Enclosing the natural occupation numbers of serine

Serine, C₃H₇NO₃, has the SMILES NC(CO)C(=O)O, whose order numbers its heavy atoms. The conformer taken has these (x, y, z) in Å: N1 (0.18, 1.41, 0.38), C2 (0.46, 0.02, 0.04), C3 (−0.27, −0.87, 1.07), O4 (0.08, −0.49, 2.38), C5 (0.12, −0.44, −1.37), O6 (0.41, −1.53, −1.82), O7 (−0.58, 0.48, −2.08), H on N1 (0.85, 2.04, −0.07), H on N1 (−0.74, 1.68, 0.03), H on C2 (1.53, −0.16, 0.18), H on C3 (0.01, −1.92, 0.93), H on C3 (−1.36, −0.79, 0.90), H on O4 (0.09, 0.49, 2.35), H on O7 (−0.77, 0.07, −2.94). Ĥ is the Coulomb Hamiltonian of 8 electrons (48 more are frozen) in 8 orbitals: 25a² 26a² 27a² 28a² of Hartree–Fock (RHF) in cc-pVDZ, and the span of their 4 most occupied MP2 natural virtuals. Its rounded integrals define a finite-basis problem, not the continuum one. Energies are in mEh, with totals counted from E(RHF) = −396.756 Eh. The Fock levels are 25a −486 (45% on O6), 26a −482 (32% on O6), 27a −440 (50% on O4), 28a −414 (48% on N1), 29a 389 (59% on C5), 30a 789, 31a 930 and 32a 992. Percentages are uncertified weights of orbitals on atoms and, below, of vectors in excitations i → a of the RHF determinant (only the largest are listed).

ψ is the lowest of 1764 ¹A states (in C₁), and n₁ ≥ … ≥ n₈ are the eigenvalues of its spin-summed one-electron density matrix. Given sharp floors L under its energy and β under the next level, bound them from the energies E and occupations of trial states φ: configuration interaction truncated by excitation rank. Bounds are rounded outwards. Widths are taken from the printed bounds; other table entries, intermediate steps and diagnostics use unrounded values.

As an exception, sums of occupations come from their rounded bounds. The margin (±) from Weyl's inequality is rounded up.

The second ¹A level (57% 28a → 29a), rounded down, is β = 426. A verified Cholesky factorization of Ĥ − β plus a rank-one term proves that only ψ lies below it (this step needs the whole matrix, and is not timed below). A converged Temple bound gives L ≈ −40.6533. By Eckart, the angle between φ and ψ has sin²θ ≤ (E − L)/(β − L). Half of any orbital's occupation is a probability, sin²α, and no measurement separates two states by more than their angle, so α moves by at most θ. By min–max this holds for each n_k.

CISD lies 0.66935 above L, so θ ≤ arcsin √(0.66935/466.653) ≈ 0.03789. Its n₅ = 0.0229 has α = 0.1071, so ψ's lies between 2 sin²(0.1071 − θ) and 2 sin²(0.1071 + θ), in [0.009, 0.042]. Its n₄ = 1.9772 has α = 1.4639, so ψ's lies between 2 sin²(1.4639 − θ) and 2 sin²(1.4639 + θ), in [1.958, 1.991]. Weyl's inequality with the trace distance gives only n₅ = 0.0229 ± 0.0758, which does not even prove it positive. The last column divides by the uncertified true n₅ = 0.0239.
φ | dimension | ms to find φ | E − L | θ ≤ | true θ (uncertified) | n₄ of φ | of ψ | n₅ of φ | of ψ | width/n₅
RHF | 1 | <0.1 | 40.7 | 0.300 | 0.15 | 2 | [1.825, 2] | 0 | [0, 0.175] | 7.3
CISD | 153 | 2 | 0.669 | 0.0379 | 0.014 | 1.9772 | [1.958, 1.991] | 0.0229 | [0.009, 0.042] | 1.4
CISDT | 569 | 25 | 0.604 | 0.0360 | 0.013 | 1.9771 | [1.959, 1.990] | 0.0230 | [0.010, 0.041] | 1.3
CISDTQ | 1195 | 220 | 0.00376 | 0.00284 | 0.00086 | 1.9762 | [1.9749, 1.9775] | 0.0239 | [0.0226, 0.0252] | 0.11
CISDTQ5 | 1611 | 520 | 0.00278 | 0.00244 | 0.00072 | 1.9762 | [1.9751, 1.9773] | 0.0239 | [0.0228, 0.0250] | 0.092

With CISDTQ5's θ ≤ 0.00244:
occupation | φ's natural orbital | in φ | α | in ψ
n₁ | 80% 27a | 1.9949 | 1.5203 | [1.99439, 1.99538]
n₂ | 62% 26a | 1.9927 | 1.5105 | [1.9921, 1.9934]
n₃ | 86% 28a | 1.9896 | 1.4987 | [1.9888, 1.9904]
n₄ | 62% 25a | 1.9762 | 1.4615 | [1.9751, 1.9773]
n₅ | 94% 29a | 0.0239 | 0.1096 | [0.0228, 0.0250]
n₆ | 94% 30a | 0.0098 | 0.0700 | [0.0091, 0.0105]
n₇ | 97% 31a | 0.0077 | 0.0621 | [0.0071, 0.0084]
n₈ | 99% 32a | 0.0051 | 0.0507 | [0.00466, 0.00565]

The weak occupations, from n₅ on, add up to [0.0436, 0.0496], while 8 less the others gives [0.0435, 0.0497]. Between 0.02 and 1.98, a common rule for choosing active orbitals, lie n₄ to n₅, and provably no others. Lowering L by 0.1 would widen n₅ to [0.017, 0.031], by 1 to [0.007, 0.049] and by 10 to [0, 0.128].

Varying C2–C5 (moving its two sides rigidly), with new orbitals, CISDTQ5 gives:
C2–C5 | E − L | β − L | θ ≤ | n₄ of φ | of ψ | n₅ of φ | of ψ
1.30 Å | 0.00486 | 467 | 0.00323 | 1.9766 (26a) | [1.9751, 1.9780] | 0.0236 (29a) | [0.0222, 0.0251]
1.52 Å | 0.00278 | 467 | 0.00244 | 1.9762 (25a) | [1.9751, 1.9773] | 0.0239 (29a) | [0.0228, 0.0250]
1.80 Å | 0.00219 | 445 | 0.00222 | 1.9725 (25a) | [1.9714, 1.9735] | 0.0277 (29a) | [0.0266, 0.0288]
2.10 Å | 0.00212 | 411 | 0.00228 | 1.9679 (28a) | [1.9667, 1.9691] | 0.0298 (30a) | [0.0287, 0.0310]
2.40 Å | 0.00446 | 315 | 0.00377 | 1.9178 (28a) | [1.9147, 1.9208] | 0.0772 (29a) | [0.0743, 0.0802]